Sum-rule bounds on the polarizability of GeN⁻

GeN⁻ has a bond of 1.68 Å, with z pointing from Ge to N. Ĥ is the Coulomb Hamiltonian of 8 electrons (32 more are frozen) in 8 orbitals: 9σ² 10σ² 4π⁴ of Hartree–Fock (RHF) in aug-cc-pVDZ, and the 4 virtual combinations spanning their coupled response to an electric field along x. Its rounded integrals define a finite-basis problem, not the continuum one. Energies are in Eh, with totals counted from E(RHF) = −2129.731 Eh. The Fock levels are 9σ −0.319 (58% on Ge), 10σ −0.146 (52% on Ge), 4π −0.115 (62% on N), v₁ 0.232, v₂ 0.277, v₃ 0.409 and v₄ 0.435. Percentages are uncertified weights of orbitals on atoms and, below, of vectors in excitations i → a of the RHF determinant (only the largest are listed).

ψ is the lowest of 480 ¹A₁ states (in C₂v). An excited state n, at ω above it, has strength s = |⟨n|X|ψ⟩|², where X sums the electrons' coordinates. Bound α_xx = 2Σs/ω in atomic units, from the sums m_k = Σsωᵏ, which are expectation values in ψ, and a sharp floor under ω. Bounds are rounded outwards. Widths are taken from the printed bounds; other table entries, intermediate steps and diagnostics use unrounded values.

X takes ψ into 444 excited ¹B₁ states, as 42% 4π → v₂, 18% 4π → v₃ and 17% 10σ → v₁. The lowest (90% 10σ → v₁) has ω ≥ Δ = 0.167. Both ψ and Δ come from an untimed diagonalization, and are then verified. The sums are m₀ = 8.35661, m₁ = 2.50105, m₂ = 0.876201 and m₃ = 0.362930. Putting every ω at Δ gives Unsöld's α_xx ≤ 2m₀/Δ = 16.713/0.167 ≈ 101. The mean is a₁ = m₁/m₀ = 0.29929, so by convexity α_xx ≥ 16.713/0.29929 ≈ 55.8. With the variance b₁² = m₂/m₀ − a₁² ≈ 0.015277, the worst case is a 2×2 matrix with elements a₁, b₁ and a* that has one level at Δ. That needs a* = 0.167 + 0.015277/(0.29929 − 0.167) ≈ 0.2825, so α_xx ≤ 16.713/(0.29929 − 0.015277/0.2825) ≈ 68.2. From m₃ the true element is a₂ ≈ 0.4894, and 16.713/(0.29929 − 0.015277/0.4894) ≈ 62.3 is a lower bound again. In general the sums through m_2k fix k Lanczos steps, and α_xx = 2m₀/(a₁ − b₁²/(a₂ − b₂²/…)). As the derivatives of 1/ω alternate in sign, this is too low when cut off after a_k (Gauss), and too high when closed by the a* that puts a pole at Δ (Radau):
k | a_k | b_k | a* | α_xx ≥ | ≤ | width/middle
1 | 0.2993 | 0.1236 | 0.2825 | 55.8 | 68.2 | 20%
2 | 0.4894 | 0.2202 | 0.4012 | 62.3 | 64.9 | 4.1%
3 | 0.7242 | 0.4189 | 0.7102 | 63.51 | 64.31 | 1.3%
4 | 1.277 | 0.5966 | 0.7947 | 63.85 | 64.14 | 0.45%
5 | 1.748 | 0.7128 | 0.7002 | 63.941 | 64.038 | 0.15%
6 | 1.934 | 1.052 | 1.063 | 63.961 | 64.003 | 0.066%
7 | 2.381 | 1.066 | 1.030 | 63.970 | 63.988 | 0.028%

The 7 steps take 2 ms. At k = 2, Gauss puts the rounded strengths 6.726 at 0.238 and 1.631 at 0.550, and Radau 2.646 at 0.167, 5.218 at 0.329 and 0.493 at 0.694. The uncertified spectrum's main lines are 0.409 at 0.167 (90% 10σ → v₁), 3.24 at 0.196 (87% 4π → v₂) and 3.18 at 0.326 (40% 4π → v₃). Radau's pole at Δ gives 49% of its bound, but the real level only 7.6% of α_xx. The upper side has 34% of the unrounded slack. The oscillator strengths sum to 2m₁ = 5.00, against 8 active electrons.

For comparison, coupled Hartree–Fock with all electrons and all of aug-cc-pVDZ gives α_xx = 55.8 (uncertified). At a frequency ν < 0.167, 2/ω becomes 1/(ω − ν) + 1/(ω + ν). At k = 7, the ν² coefficient of α_xx lies in [1253.0, 1261.6], and α_xx(ν) in:
ν | k = 1 | k = 2 | k = 7
0.05 | [57.4, 73.1] | [64.9, 68.7] | [67.306, 67.353]
0.1 | [62.8, 95.6] | [74.5, 85.8] | [80.62, 81.04]
0.15 | [74.5, 266.2] | [99.7, 205.6] | [131, 148]